Band bottom of a simple cubic array of quantum dots with space group Pa3̄

A particle in the infinite continuum has H = −∇²/(4π²) + V. The cell is spanned by perpendicular vectors of length 1. With centres in fractional coordinates, V = −0.6 in balls of radius 0.14 centred at (0.2, 0.2, 0.2), (0.2, 0.3, 0.7), (0.3, 0.7, 0.2), (0.3, 0.8, 0.7), (0.7, 0.2, 0.3), (0.7, 0.3, 0.8), (0.8, 0.7, 0.3) and (0.8, 0.8, 0.8); and V = 0 elsewhere. Bound its least energy E₀.

Bounds are rounded outwards (lower ones down, upper ones up), and each term in a sum's upper bound is rounded up. Percentage widths come from the printed numbers.

The balls fill f = 8×(4π/3)×0.14³ ≈ 0.0919523 of the cell. So ⟨V⟩ ≈ −0.0551714, its variance is σ² ≈ 0.03006, and −0.6 ≤ E₀ ≤ −0.05517. Wave vectors are listed in the reciprocal basis, so exp(2πi G·r) is periodic for integers G = (h, j, l), and |G|² = h² + j² + l². The ground state is periodic, and every wave but the constant has kinetic energy t = |G|² ≥ 1. Temple's bound is ⟨V⟩ − σ²/(1 − 0.6 − ⟨V⟩) ≥ −0.1213. Capping all those t at 1 lowers H to 1 + V minus the projector on the constant. So E is a lower bound if 1 + V − E is positive, with harmonic mean at least 1. At E = −0.1085 that mean is 1/(0.0919523/0.5085 + 0.9080477/1.1085) ≈ 1.000002.

The Fourier coefficients are V(G) = V f F S, where F = 3(sin x − x cos x)/x³ at x = 2π|G| × radius, and S is the mean of exp(−2πi G·r) over the centres. Let w sum |V(G)|² over a set of equivalent G, so that by Parseval the w total σ². Among the first shells, it vanishes for (1, 0, 0), (1, 1, 0) and (2, 0, 1). Off the constant, H ≥ t − 0.6, so by the Schur complement any E below 0.4 with Σ w/(t − 0.6 − E) ≤ ⟨V⟩ − E is a lower bound. Try E = −0.06045, with F and w calculated from unrounded values:

G | count | t | x | F | S | w | w/(t − 0.53955) ≤
(1, 1, 1) | 8 | 3 | 1.52 | 0.786 | 0.030 | 1.31×10⁻⁵ | 0.000006
(2, 0, 0) | 6 | 4 | 1.76 | 0.723 | −0.809 | 0.006245 | 0.001805
(2, 1, 0) | 12 | 5 | 1.97 | 0.663 | −0.559 | 0.005016 | 0.001125
(2, 1, 1) | 24 | 6 | 2.15 | 0.606 | −0.173 | 0.000802 | 0.000147
(2, 2, 0) | 12 | 8 | 2.49 | 0.503 | 0.655 | 0.003962 | 0.000532

The remaining 0.01402, or 47% of σ², has t ≥ 9 and adds at most 0.001658. The total, 0.005273, is under ⟨V⟩ − E ≥ 0.005278, so E₀ ≥ −0.06045, which beats −0.1085.

In real space, cut out a ball of radius 0.254 around each dot, with a free (Neumann) wall, which can only lower the energy. These don't overlap, and H ≥ 0 between them. At E = −0.10549 the radial solution sin(qr)/r has q ≈ 4.4184, no node, and u′/u ≈ −0.9352 at r = 0.14. The outer solution, with decay rate 2.0407 and no slope at the wall, has the lower value −0.9354 there. Joined, they make a positive u with Hu ≥ Eu, so E₀ ≥ −0.10549, which is no better than −0.06045.

Now keep all waves below t = Λ, and write [g] for a function's matrix in them. Schur's bound subtracts ([V²] − [V]²)/(Λ − 0.6 − E) from [V]. Capping the kinetic energy at Λ replaces [V] by [1/(Λ + V − E)]⁻¹ − Λ + E, since a positive g is at least [1/g]⁻¹. Either way, E is a lower bound if t plus that matrix has no eigenvalue below E.

waves | Λ | Ritz (upper) | Schur | capped | width/(⟨V⟩ − E₀) | time
1 | 1 | −0.055 | −0.114 | −0.109 | 1324% | 4 ms
19 | 3 | −0.055 | −0.068 | −0.068 | 319% | 5 ms
57 | 6 | −0.0578 | −0.0617 | −0.0615 | 91% | 11 ms
147 | 11 | −0.0589 | −0.0601 | −0.0601 | 29% | 45 ms
389 | 21 | −0.05922 | −0.05962 | −0.05961 | 9.6% | 0.3 s
1021 | 40 | −0.05925 | −0.05944 | −0.05944 | 4.7% | 3.2 s

So −0.05944 ≤ E₀ ≤ −0.05925. The table's percentages take ⟨V⟩ − E₀ as 0.0040786. From 147 waves on, the width falls about as Λ^−1.4. The Ritz state has kinetic energy 0.0044, and 11% of its weight in the balls, which fill 9.2%.

Second-order perturbation theory has Σw/t ≈ 0.000004 + 0.001561 + 0.001003 + 0.000134 + 0.000495, plus at most 0.001558. Its energy, in [−0.05993, −0.05836], isn't placed on either side of E₀ by these bounds.

At other strengths:

V scaled by | ⟨V⟩ | capped, one wave | E₀ from 389 waves
−1 | 0.05517 | 0.03525 | [0.05129, 0.05161]
0.25 | −0.01379 | −0.01593 | [−0.014057, −0.014033]
1 | −0.05517 | −0.10850 | [−0.05961, −0.05922]
4 | −0.22069 | −1.54303 | [−0.3095, −0.3007]